Gap at charge neutrality of a Dirac cone in a hexagonal superlattice with plane group p6

In the infinite plane, H = σ·p + U + mσz with p = −i∇ and

U = 0.4 C₂
m = 0.2 − 0.5 C₁
C₁ = cos(2x − y) + cos(x − 2y) + cos(x + y)
C₂ = cos(3x − 2y) + cos(2x + y) + cos(x − 3y)

The coordinates are the phases of the reciprocal basis vectors b₁ and b₂, the second anticlockwise of the first, and energies are in units of ħ|b₁| times the cone's velocity. Reciprocal vectors G = (h, j) have integer entries, and |G|² = h² + hj + j². Number the bands in order as …, −1, 1, …, continuing from the bare cones. Bound Δ = min E₁(k) − max E₋₁(k).

Bounds, including those on ‖W‖ and |k| below, are rounded outwards (lower ones down, upper ones up). Percentages and bounds on Δ come from the printed numbers.

Subdivision and term-by-term estimates bound the two entries of W = U + mσz: −1.91 ≤ 0.2 − 0.5 C₁ + 0.4 C₂ ≤ 1.77 and −1.29 ≤ −0.2 + 0.5 C₁ + 0.4 C₂ ≤ 2.5. So ‖W‖ ≤ 2.5.

H has no lowest level, so a truncated matrix A gives no bound by itself. In the window |E| < 0.53, and for |k| ≤ 0.578, an omitted wave keeps a margin d = |G| − 0.578 − 2.5 − 0.53. If every d is positive, the omitted block of H − E has an inverse between ±1/d, even while W is being switched on. So by the Schur complement, with N states kept, bands −1 and 1 lie between levels N/2 and N/2 + 1 of A − R and the same levels of A + R, where R = Σ W|p⟩⟨p|W/d over the omitted states. A bound counts only if it falls inside the window. Where a coarse search puts the edges:

states | least d | E₋₁ at Γ, in A | certified | E₁ at Γ, in A | certified
14 | (√3 − 0.578) − 3.03 ≈ −1.88 | −0.2000 | no bound | 0.2000 | no bound
38 | (√7 − 0.578) − 3.03 ≈ −0.96 | −0.1828 | no bound | 0.1817 | no bound
86 | (√13 − 0.578) − 3.03 ≈ −0.002 | −0.1602 | no bound | 0.1703 | no bound
170 | (√25 − 0.578) − 3.03 ≈ 1.39 | −0.1585 | [−0.1598, −0.1572] | 0.1701 | [0.1691, 0.1711]
242 | (√36 − 0.578) − 3.03 ≈ 2.39 | −0.15827 | [−0.15835, −0.15818] | 0.17012 | [0.17005, 0.17019]

In A, E₋₁ is too low with 14, 38, 86 or 170 states, and E₁ is too high with 14, 38 or 86 states. The lattice's symmetries, with the spin turned to match, leave 1/6 of the zone, a triangle with corners Γ = (0, 0), K′ = (2/3, −1/3) and K = (1/3, 1/3).

k | bare cones | E₋₁ | E₁
Γ | 0, 0 | [−0.159, −0.158] | [0.170, 0.171]
(1/2, 0) | −0.50, 0.50 | [−0.406, −0.404] | [0.403, 0.404]
K′ | −0.58, 0.58 | [−0.453, −0.451] | [0.429, 0.430]

A is affine in k. On a triangle, the top Ritz value of A + R in the centre's states up to band −1 is convex, and so greatest at a corner. Six triangles give E₋₁ ≤ −0.149:

corners | top Ritz value there
Γ, (1/12, −1/24), (1/12, 1/12) | −0.149, −0.164, −0.185
(1/12, −1/24), (1/6, −1/12), (1/12, 1/12) | −0.164, −0.191, −0.184
(1/12, 1/12), (1/6, −1/12), (1/6, 1/6) | −0.194, −0.171, −0.270
(1/6, −1/12), (1/3, −1/6), (1/6, 1/6) | −0.186, −0.265, −0.244
(1/6, 1/6), (1/3, −1/6), K | −0.277, −0.215, −0.421
(1/3, −1/6), K′, K | −0.261, −0.409, −0.363

For E₁, add to A − R a large multiple of the projector on the centre's states up to band −1. By its rank, the least eigenvalue is still at most the level that bounds E₁. That is concave, and so least at a corner. Six triangles give E₁ ≥ 0.161:

corners | least eigenvalue there
Γ, (1/12, −1/24), (1/12, 1/12) | 0.161, 0.176, 0.196
(1/12, −1/24), (1/6, −1/12), (1/12, 1/12) | 0.176, 0.202, 0.195
(1/12, 1/12), (1/6, −1/12), (1/6, 1/6) | 0.206, 0.183, 0.281
(1/6, −1/12), (1/3, −1/6), (1/6, 1/6) | 0.198, 0.276, 0.255
(1/6, 1/6), (1/3, −1/6), K | 0.287, 0.226, 0.401
(1/3, −1/6), K′, K | 0.271, 0.393, 0.354

Conversely, E₋₁ ≥ −0.15835 at Γ and E₁ ≤ 0.17019 there too, so Δ ≤ 0.32854. The slack is the distance to that, as a share of its size. Now bisect the worst cell repeatedly, each half keeping its parent's bound if that is better.

triangles | max E₋₁ ≤ | min E₁ ≥ | Δ ≥ | slack | time
6 + 6 | −0.149 | 0.161 | 0.310 | 5.6% | 1.3 s
24 + 24 | −0.15818 | 0.17005 | 0.32823 | 0.094% | 6.0 s

So 0.32823 ≤ Δ ≤ 0.32854. Discarding the cells whose bounds rule them out puts the maximum within 0.037 of Γ and the minimum within 0.019 of Γ, up to symmetry.